Closed-walk bounds for the Kitaev model on a bond-depleted kagome lattice, K = (1, 1, 1, 1)

Spins 1/2, with their three Pauli matrices Γ, sit on an infinite kagome lattice with 1/3 of its bonds removed. Its 2D cell has six sites (A1, A2, B1, B2, C1, C2), and C2(0,1) is C2 shifted by (0,1) cells. Each cell's eight bonds form four symmetry classes:
class 1, K₁ = 1: A1–C2, A2–C1 (making dimers)
class 2, K₂ = 1: A1–C1, A2–C2(0,1) (making dimers)
class 3, K₃ = 1: A1–B2(−1,0), A2–B1 (making dimers)
class 4, K₄ = 1: B1–B2, B1–B2(0,1) (making chains)
A site uses a different Γ for each of its bonds in H = Σ K ΓᵢΓⱼ. Bound the ground-state energy per site, e, without assuming a flux sector.

Bounds are rounded outwards (lower ones down, upper ones up). Gaps come from the printed bounds.

Kitaev's mapping turns H into free Majorana fermions with conserved bond signs uᵢⱼ = −uⱼᵢ = ±1. For the best signs, e = −⟨|ε|⟩/2, averaged over the eigenvalues ε of Mᵢⱼ = iKuᵢⱼ. Row sums show |ε| ≤ 3. The moments μₙ = ⟨εⁿ⟩ count closed walks, and odd loops cancel against their reverses. Let w₁, w₂ be the mean product of iu around these loops, from −1 (π flux) to 1:
w₁: A1–C1–A2–B1–B2–B1(0,−1)–A2(0,−1)–C2, two octagons a cell
w₂: A1–C2–A2(0,−1)–B1(0,−1)–B2–B1–A2–C2(0,1)–A1(0,1)–B2(−1,1)–B1(−1,0)–B2(−1,0), two dodecagons a cell
With ΣK² = 3 at A1, 3 at B1 and 2 at C1,
  μ₂ = 8/3
  μ₄ = 12
  μ₆ = 188/3
  μ₈ = 1060/3 + (16/3)w₁
  μ₁₀ = 6268/3 + (280/3)w₁
  μ₁₂ = 12760 + 1080w₁ + 8w₂

Cauchy–Schwarz gives e ≥ −√μ₂/2 ≥ −0.8165. An even polynomial that touches t = |ε| from above at 1 and 5/2 uses more:
  1475 + 2211t² − 272t⁴ + 16t⁶ − 3430t = (t − 1)²(2t − 5)²(59 + 28t + 4t²) ≥ 0.
Averaging gives 3430⟨|ε|⟩ ≤ 15329/3 for any flux. So e ≥ −15329/20580 > −0.7449.

For a trial sector, take u = 1 along each bond as listed, but −1 on A1–C2, repeated in every cell. Then w₁ = −1 and w₂ = 1, and this sector has μ₄ = 12 and μ₆ = 188/3. Hölder's inequality gives e ≤ −√(μ₂³/μ₄)/2 ≤ −0.6285, and polynomials under |ε| of degree 8, 12, 16, 20 and 60 give −0.6902, −0.7048, −0.7109, −0.7130 and −0.7177. An uncertified band sum is −0.7186.

Any even polynomial above |ε| on [0, 3] bounds e from below once every loop is given its worst flux. A linear program picks one of each degree, and Sturm's theorem checks it. The last two columns describe the uncertified optimum, and like the gap they use the loop relations.
degree | loop types | e ≥ | with loop relations | relative gap to −0.7177 | touches at t | w₁, w₂
2 | 0 | −0.8165 | −0.8165 | 14% | 1.6 | –
4 | 0 | −0.7765 | −0.7765 | 8.2% | 1.4, 3.0 | –
6 | 0 | −0.7427 | −0.7427 | 3.5% | 0.9, 2.3 | –
8 | 1 | −0.7386 | −0.7386 | 2.9% | 0.9, 2.2, 3.0 | −1
10 | 1 | −0.7316 | −0.7316 | 1.9% | 0.7, 1.7, 2.4 | −1
12 | 2 | −0.7306 | −0.7298 | 1.7% | 0.6, 1.6, 2.4, 3.0 | −1, 1
14 | 5 | −0.7277 | −0.7267 | 1.3% | 0.5, 1.3, 2.2, 2.5 | −1, 1
16 | 6 | −0.7276 | −0.7260 | 1.2% | 0.5, 1.3, 2.1, 2.5, 3.0 | −1, 1
18 | 17 | −0.7268 | −0.7238 | 0.85% | 0.4, 1.1, 1.7, 2.3, 2.5 | −0.98, 1
20 | 33 | −0.7266 | −0.7233 | 0.78% | 0.3, 1.0, 1.7, 2.3, 2.5, 3.0 | −1, 1
Two loops of type 1 merge into one of type 2, whose sign is their product. That relation requires −2w₁ − w₂ ≤ 1. Without the relations, the optimum at degree 12 has w₁ = −1 and w₂ = −1, which makes the left side 3.

The best lower bound is the table's entry for degree 20 with loop relations, from a separate polynomial that isn't printed. So −0.7233 ≤ e ≤ −0.7177. At degree 20 with the loop relations, w₁ ≥ 0.36 would force e ≥ −0.7176, so over 32% of those octagons have π flux. The 0.0056 between the bounds is too wide for this energy argument to fix the sign of w₁ or w₂.